Ground-state phase diagram of the hard-core lattice gas on the centred rectangular lattice

The infinite centred rectangular lattice consists of the integer points (x, y) with x + y even, with metric R² = x² + 2y². Each site has an occupation n = 0 or 1, and H = Σ V nᵢnⱼ − Σ μ nᵢ, counting each pair once, with couplings labelled by symmetry class. No two particles may form a pair of class 1, 2, 3, 4, 5 or 6.

class | R² | example | pairs per site
1 | 3 | (0,0) to (1,1) | 2
2 | 4 | (0,0) to (2,0) | 1
3 | 8 | (0,0) to (0,2) | 1
4 | 11 | (0,0) to (3,1) | 2
5 | 12 | (0,0) to (2,2) | 2
6 | 16 | (0,0) to (4,0) | 1
7 | 19 | (0,0) to (1,3) | 2
8 | 24 | (0,0) to (4,2) | 2
9 | 27 | (0,0) to (3,3) | 2

Bound the ground-state energy per site, E₀, for all real V₇, V₈, V₉ and μ.

With spatial averages θ = ⟨n⟩ and P = ⟨nᵢnⱼ⟩, the energy per site is E = −μθ + 2V₇P₇ + 2V₈P₈ + 2V₉P₉. An inequality that holds in every state of a small cluster can be averaged over all the cluster's symmetry images. That makes it a linear constraint on these moments in any configuration, periodic or not. Below, a, b, c, … are the values on a cluster's sites, in order, and brackets give the classes of their pairs.

On the 4-site cluster a (−2,0), b (0,0), c (2,0), d (1,3) [ab, ac, bc excluded; bd, cd in class 7; ad in 9], the integer N = a+b+c−d has ⟨N⟩ = 2θ and ⟨N²⟩ = 4θ − 4P₇ − 2P₉, so N(N−1) ≥ 0 gives L₁ = θ − 2P₇ − P₉ ≥ 0.
On the 4-site cluster a (0,0), b (2,0), c (−1,1), d (3,3) [ab, ac, bc excluded; bd in 7; cd in 8; ad in 9], N = a+b+c−d has ⟨N⟩ = 2θ and ⟨N²⟩ = 4θ − 2P₇ − 2P₈ − 2P₉, so N(N−1) ≥ 0 gives L₂ = θ − P₇ − P₈ − P₉ ≥ 0.
On a (−1,−1), b (1,−1), c (−2,0), d (0,0), e (2,0), f (−1,1), g (1,1), k (−2,2), l (0,2), m (2,2) [ab, ac, ad, ae, af, ag, bc, bd, be, bf, bg, cd, ce, cf, cg, ck, cl, de, df, dg, dk, dl, dm, ef, eg, el, em, fg, fk, fl, fm, gk, gl, gm, kl, km, lm excluded; ak, al, bl, bm in 7; cm, ek in 8; am, bk in 9], N = a+b+c+d+e+f+g+k+l+m has ⟨N⟩ = 10θ and ⟨N²⟩ = 10θ + 8P₇ + 4P₈ + 4P₉, so (N−1)(N−2) ≥ 0 gives L₃ = 1 − 10θ + 4P₇ + 2P₈ + 2P₉ ≥ 0.
On a (−1,−1), b (1,−1), c (3,−1), d (−2,0), e (0,0), f (2,0), g (−1,1), k (1,1), l (3,1), m (0,2), o (2,2), add these lines, whose means follow the arrows:
  c − (a + b + d + e + f + g + k + l + m + o) → −9θ
  am + bm + bo − co → 2P₇
  2do + al − cg → 2P₈
  ao − cm → 0, in class 9
  dl − cd → 0, in a further class 9′, with R² = 27
Over 24 allowed states the least sum is −1, so L₄ = 1 − 9θ + 2P₇ + 2P₈ ≥ 0.
On the sites of L₄, add:
  c − (a + b + d + e + f + g + k + l + m + o) → −9θ
  am + bm + bo → 3P₇
  al + do − cg → P₈
  ao − cm → 0, in class 9
  dl − cd → 0, in class 9′
Over 24 allowed states the least sum is −1, so L₅ = 1 − 9θ + 3P₇ + P₈ ≥ 0.

These, with the obvious P₇ ≥ 0, P₈ ≥ 0 and P₉ ≥ 0, enclose a polytope with 7 vertices. As E is linear, its least value at a vertex bounds E₀ from below.

vertex | k with Lₖ = 0 | θ | P₇ | P₈ | P₉ | E
I | 1, 2 | 0 | 0 | 0 | 0 | 0
II | 1, 2, 3, 4, 5 | 1/7 | 1/14 | 1/14 | 0 | (V₇ + V₈ − μ)/7
III | 1, 3, 4 | 1/8 | 1/16 | 0 | 0 | (V₇ − μ)/8
IV | 2, 3, 5 | 1/8 | 0 | 1/8 | 0 | (2V₈ − μ)/8
V | 1, 2, 4, 5 | 1/9 | 0 | 0 | 1/9 | (2V₉ − μ)/9
VI | 3, 4, 5 | 1/9 | 0 | 0 | 1/18 | (V₉ − μ)/9
VII | 3 | 1/10 | 0 | 0 | 0 | −μ/10

Periodic structures realize these:
I: the empty lattice.
II: particles only where x + 2y ≡ 0 mod 7 (7-site cell).
III: particles only where 3x − y ≡ 0 mod 16 (8-site cell).
IV: particles only where x + 2y ≡ 0 mod 8 (8-site cell).
V: particles only at (0,0), with periods (3,3), (3,−3) (9-site cell).
VI: particles only where 2x + y ≡ 0 mod 9 (9-site cell).
VII: particles only where x − 5y ≡ 0 mod 20 (10-site cell).

As all 7 are realized, the bound is always exact. A realized vertex is a ground state wherever no adjacent vertex (in brackets) is lower, for example:
V: μ ≥ 2V₉ (I), 9V₇ + 9V₈ ≥ 14V₉ + 2μ (II), 9V₇ ≥ 16V₉ + μ (III), 18V₈ ≥ 16V₉ + μ (IV), V₉ ≤ 0 (VI).
VI: 9V₇ + 9V₈ ≥ 7V₉ + 2μ (II), 9V₇ ≥ 8V₉ + μ (III), 18V₈ ≥ 8V₉ + μ (IV), V₉ ≥ 0 (V), μ ≥ 10V₉ (VII).
VII: μ ≥ 0 (I), 5V₇ ≥ μ (III), 10V₈ ≥ μ (IV), 10V₉ ≥ μ (VI).

The last table starts from the box in which each moment has its own range, and admits the Lₖ by cluster size. It counts the region's vertices and those that a structure realizes. The searches whose results were kept took 0.1 s, with candidate clusters and inequalities already listed.

inequalities | vertices | realized | relative volume
none | 16 | 1 | 153000
up to 4 sites | 6 | 1 | 4770
up to 10 sites | 6 | 5 | 1.07
up to 11 sites | 7 | 7 | 1.00